Frustrating spins 1/2 on a polyhedron of 10 triangles and 4 quadrilaterals

All 11 sites have spin s = 1/2. H = Σ J Sᵢ·Sⱼ over 23 bonds:
J = 1 on 1–10, 2–9, 3–8, 3–9, 4–8, 5–7, 6–7, 6–10, 7–11, 8–11, 9–11, 10–11
J = −1 on 3–6
J = x on 1–2, 1–6, 2–3, 3–4, 4–5, 5–6, 7–8, 7–10, 8–9, 9–10
As x rises from 0, bound the first point x* at which the ground state's total spin changes.

Bounds are rounded outwards (lower ones down, upper ones up), and the intercepts and slopes of the states' lines are rounded up. Percentages come from the printed bounds.

Write H = A + xB. For x ≤ 0, Lieb–Mattis applies to the sublattices {1…6,11} and {7,8,9,10}, of spins 7×1/2 = 7/2 and 4×1/2 = 2, so S = 3/2. Let E be the lowest energy with S = 3/2, and F that of the other 5 sectors. Certified diagonalization (<0.1 s) gives, at x = 0:
S | multiplets | energy ≥ | slope ⟨B⟩ ≤
1/2 | 132 | −4.528 | 0.853
3/2 | 165 | −4.921 | 1.899
5/2 | 110 | −3.671 | 2.192
7/2 | 44 | −2.117 | 2.319
9/2 | 10 | −0.184 | 2.480
The one sector left out has energy ≥ 2.749.

Split B into solvable pieces, with S(…) summing spins:
  S(7,9)·S(8,10) ≥ −1×(1 + 1) = −2
  0.5 S₁·S(2,6) ≥ −0.5×(1/2)×(1 + 1) = −0.5; likewise S₂·S(1,3), S₄·S(3,5) and S₅·S(4,6)
  0.5 S₃·S(2,4) ≥ −0.5×(1/2)×(1 + 1) = −0.5; likewise S₆·S(1,5)
Pairs in several pieces get their full J: 2×0.5 = 1 on 1–2, 1–6 (and pairs equivalent by symmetry). So B ≥ −2 − 4×0.5 − 2×0.5 = −5. By Weyl, F ≥ −4.528 − 5x while E's state at x = 0 gives E ≤ −4.92 + 1.899x, so x* ≥ 0.392/6.899 ≥ 0.0568.

E and F are concave, so they lie above their chords and below their states' lines ⟨A⟩ + x⟨B⟩. The spin holds while one of E's lines is under F's chords, and has changed once one of F's lines is under E's chords. A coarse scan first finds the spin changed at x = 0.5, so start there.
x = 0.5: E ≥ −4.217 with line −4.498 + 0.564x, and F ≥ −4.419 (S = 1/2) with line −4.004 − 0.826x.
  −4.92 + 1.899x minus F's chord is −0.392 at 0 and 0.4485 at 0.5, so x* ≥ 0.5×0.392/0.8405 ≥ 0.23.
  −4.004 − 0.826x minus E's chord is 0.917 at 0 and −0.2 at 0.5, so x* ≤ 0.5×0.917/1.117 ≤ 0.42.
x = 0.3: E ≥ −4.419 with line −4.827 + 1.367x, and F ≥ −4.343 (S = 1/2) with line −4.342 + 0.001x.
  [0, 0.3] is safe: at worst, at 0.3, −4.416 < −4.343.
  −4.827 + 1.367x minus F's chord is −0.0739 at 0.3 and 0.2755 at 0.5, so x* ≥ 0.3 + 0.2×0.0739/0.3494 ≥ 0.342.
  −4.342 + 0.001x minus E's chord is 0.0773 at 0.3 and −0.1245 at 0.5, so x* ≤ 0.3 + 0.2×0.0773/0.2018 ≤ 0.377.
x = 0.4: E ≥ −4.298 with line −4.709 + 1.031x, and F ≥ −4.36 (S = 1/2) with line −4.214 − 0.362x.
  −4.827 + 1.367x minus F's chord is −0.0739 at 0.3 and 0.0798 at 0.4, so x* ≥ 0.3 + 0.1×0.0739/0.1537 ≥ 0.348.
  −4.214 − 0.362x minus E's chord is 0.0964 at 0.3 and −0.0608 at 0.4, so x* ≤ 0.3 + 0.1×0.0964/0.1572 ≤ 0.362.
x = 0.355: E ≥ −4.3475 with line −4.772 + 1.1962x, and F ≥ −4.3471 (S = 1/2) with line −4.2813 − 0.185x.
  [0.3, 0.355] is safe: at worst, at 0.355, −4.3473 < −4.3471.
  −4.772 + 1.1962x minus F's chord is −0.000249 at 0.355 and 0.06648 at 0.4, so x* ≥ 0.355 + 0.045×0.000249/0.066729 ≥ 0.3551.
  −4.2813 − 0.185x minus E's chord is 0.000525 at 0.355 and −0.0573 at 0.4, so x* ≤ 0.355 + 0.045×0.000525/0.057825 ≤ 0.3555.

So 0.3551 ≤ x* ≤ 0.3555. The width is 0.11% of the lower end, and Weyl's bound reached 16% of that end. To first order in x, S = 1/2 would cross at (−4.528 + 4.921)/(1.899 − 0.853) ≈ 0.376. Classical spins start to cant near 0.186. Further diagonalization finds a ground state with S = 1/2 at x = 0.357, 0.5, 1, 1.5, 2, 3, 5 and 10.